Casimir bounds for spins 1/2 on a ring of 6 with one edge capped

All 7 sites have spin s = 1/2. H = Σ J Sᵢ·Sⱼ over 8 bonds:
J = 4 on 1–6, 2–3, 3–4, 4–5, 5–6
J = 2 on 1–2
J = 1 on 1–7, 2–7
Bound E₀, the lowest of its 128 energies, by splitting H into solvable pieces.

Bounds are rounded outwards (lower ones down, upper ones up). Gaps, the slack and its shares come from the printed numbers.

If H is a sum of pieces, E₀ is at least the sum of their lowest eigenvalues. S(A) sums the spins on the sites A, so S(A)² = Σ s(s+1) + 2Σ Sᵢ·Sⱼ. Two such spins of sizes a and b, coupled to c (written a ⊗ b → c), have S(A)·S(B) = [c(c+1) − a(a+1) − b(b+1)]/2. Images are under (1 2)(3 6)(4 5).

Minimizing each bond, E₀ ≥ −2×(1/2)×(1/2 + 1) − 5×4×(1/2)×(1/2 + 1) − 2×(1/2)×(1/2 + 1) = −18. That would need S₁·S(2,6,7) = −3×0.75 = −2.25, below its minimum −1.25.

A star is a site with some of its neighbours. A linear program shares the couplings among stars:
  S₁·S(2,6,7) ≥ −(1/2)×(3/2 + 1) = −1.25; likewise S₂·S(1,3,7)
  2 S₃·S(2,4) ≥ −2×(1/2)×(1 + 1) = −2; likewise S₆·S(1,5)
  2 S₄·S(3,5) ≥ −2×(1/2)×(1 + 1) = −2; likewise S₅·S(4,6)
  S₁·S₆ ≥ −(1/2)×(1/2 + 1) = −0.75; likewise S₂·S₃
Pairs in several pieces get their full J: 2×1 = 2 on 1–2; 2 + 2×1 = 4 on 1–6; 2×2 = 4 on 3–4, 4–5 (and pairs equivalent by symmetry). So E₀ ≥ −2×1.25 − 2×2 − 2×2 − 2×0.75 = −12. Triangles such as S(1,2,7)² gain nothing.

S(A)², S(B)² and S(A)·S(B) commute, so mixed pieces are solvable too, bonded or not:
  S₁·S(2,6,7) + (1/6) S(2,6,7)² is least at 1/2 ⊗ 3/2 → 1: (−5/4) + (1/6)×(15/4) = −5/8 [2 images]
  (7/6) S(3,6)·S(4,5) + (7/6) S(4,5)² is least at 1 ⊗ 1 → 0: (7/6)×(−2) + (7/6)×2 = 0
  (17/6) S₃·S(2,4) ≥ −(17/6)×(1/2)×(1 + 1) = −17/6; likewise S₆·S(1,5)
  −(1/3) S₇·S(1,6) + (1/12) S(1,6)² is least at 1/2 ⊗ 1 → 3/2: −(1/3)×(1/2) + (1/12)×2 = 0 [2 images]
  −(1/3) S₁·S₃ ≥ −(1/3)×(1/2)×(1/2) = −1/12; likewise S₂·S₆
  −(7/6) S₃·S₅ ≥ −(7/6)×(1/2)×(1/2) = −7/24; likewise S₄·S₆
  (5/3) S₄·S₅ ≥ −(5/3)×(1/2)×(1/2 + 1) = −5/4
Pairs in several pieces get their full J: 2×1 = 2 on 1–2; 1/3 − 1/3 = 0 on 1–3, 3–7; 17/6 + 1 + 1/6 = 4 on 1–6; 1 + 1/3 − 1/3 = 1 on 1–7; 17/6 + 7/6 = 4 on 3–4; 7/6 − 7/6 = 0 on 3–5; 7/3 + 5/3 = 4 on 4–5 (and pairs equivalent by symmetry). Subtract the squares' s(s+1) terms, (11/3)×(3/4) = 11/4. So E₀ ≥ −2×5/8 − 2×17/6 − 2×1/12 − 2×7/24 − 5/4 − 11/4 = −35/3.

Any state's mean energy bounds E₀ from above. A collinear state with 2, 4, 6 down frustrates 1–7 and gives −5×1 − 0.5 − 0.25 + 0.25 = −5.5. In a coupled state Sᵢ acts as gᵢS(A) (projection theorem), with g = 1 at first. Joining A to B adds the energy K times the product S(A)·S(B), where K = Σ J gᵢgⱼ over the bonds between them:
  Align S(1,5) to 1: g = 1/2.
  Align S(2,4) to 1: g = 1/2.
  S(1,5) with S₆, 1 ⊗ 1/2 → 1/2: product (0.75 − 2 − 0.75)/2 = −1, K = 2×4×(1/2) = 4, energy −4; g scales by (2 − 1)/0.75 = 4/3 and −1/3.
  S(1,5,6) with S₃, 1/2 ⊗ 1/2 → 1: product (2 − 0.75 − 0.75)/2 = 0.25, K = 0, energy 0; g scales by 1/2 and 1/2.
  S(1,3,5,6) with S(2,4), 1 ⊗ 1 → 0: product (0 − 2 − 2)/2 = −2, K = 2×(1/3)×(1/2) + 2×4×(1/2)×(1/2) + 4×(1/3)×(1/2) = 3, energy −6.
So E₀ ≤ −4 − 6 = −10, with S = 1/2 carried by S₇.

method | certified E₀ | relative gap to −10.4705
8 bonds | ≥ −18.000 | 72%
+ 13 stars | ≥ −12.000 | 15%
+ 1 triangle | ≥ −12.000 | 15%
12 pieces as above | ≥ −11.667 | 11%
best mixed pieces found (<0.1 s) | ≥ −11.626 | 11%
SDP, ⟨O†O⟩ ≥ 0 for O linear in the spins (12 moments, <0.1 s) | ≥ −16.634 | 59%
SDP, O quadratic (69 moments, <0.1 s) | ≥ −10.4740 | 0.033%
collinear | ≤ −5.500 | 47%
coupled | ≤ −10.000 | 4.5%
diagonalization (blocks ≤ 14, <0.1 s) | −10.4706 to −10.4705 | 0

Uncertified ⟨Sᵢ·Sⱼ⟩, averaged over images, in the ground state (coupled state in brackets): −0.298 (−0.333) on 1–2, −0.585 (−0.500) on 1–6, −0.048 (0.000) on 1–7, −0.365 (−0.500) on 3–4, −0.545 (−0.333) on 4–5. The last split's slack, −10.4705 + 11.667 = 1.1965, divides among its pieces by how far their means in that state (from unrounded correlations) exceed their minima:
piece | mean | minimum | share with images
(5/3) S₄·S₅ | −0.91 | −1.25 | 28%
(17/6) S₃·S(2,4) | −2.69 | −17/6 | 24%
S₁·S(2,6,7) + (1/6) S(2,6,7)² | −0.503 | −0.625 | 20%
−(7/6) S₃·S₅ | −0.225 | −7/24 | 11%
(7/6) S(3,6)·S(4,5) + (7/6) S(4,5)² | 0.076 | 0 | 6%
−(1/3) S₇·S(1,6) + (1/12) S(1,6)² | 0.031 | 0 | 5%
−(1/3) S₁·S₃ | −0.057 | −1/12 | 4%
Rounding makes the shares total 98%.

Diagonalization finds S = 1/2 for the ground state. It puts other total spins, led by 3/2, above −7.764, so at least 2.7065 higher.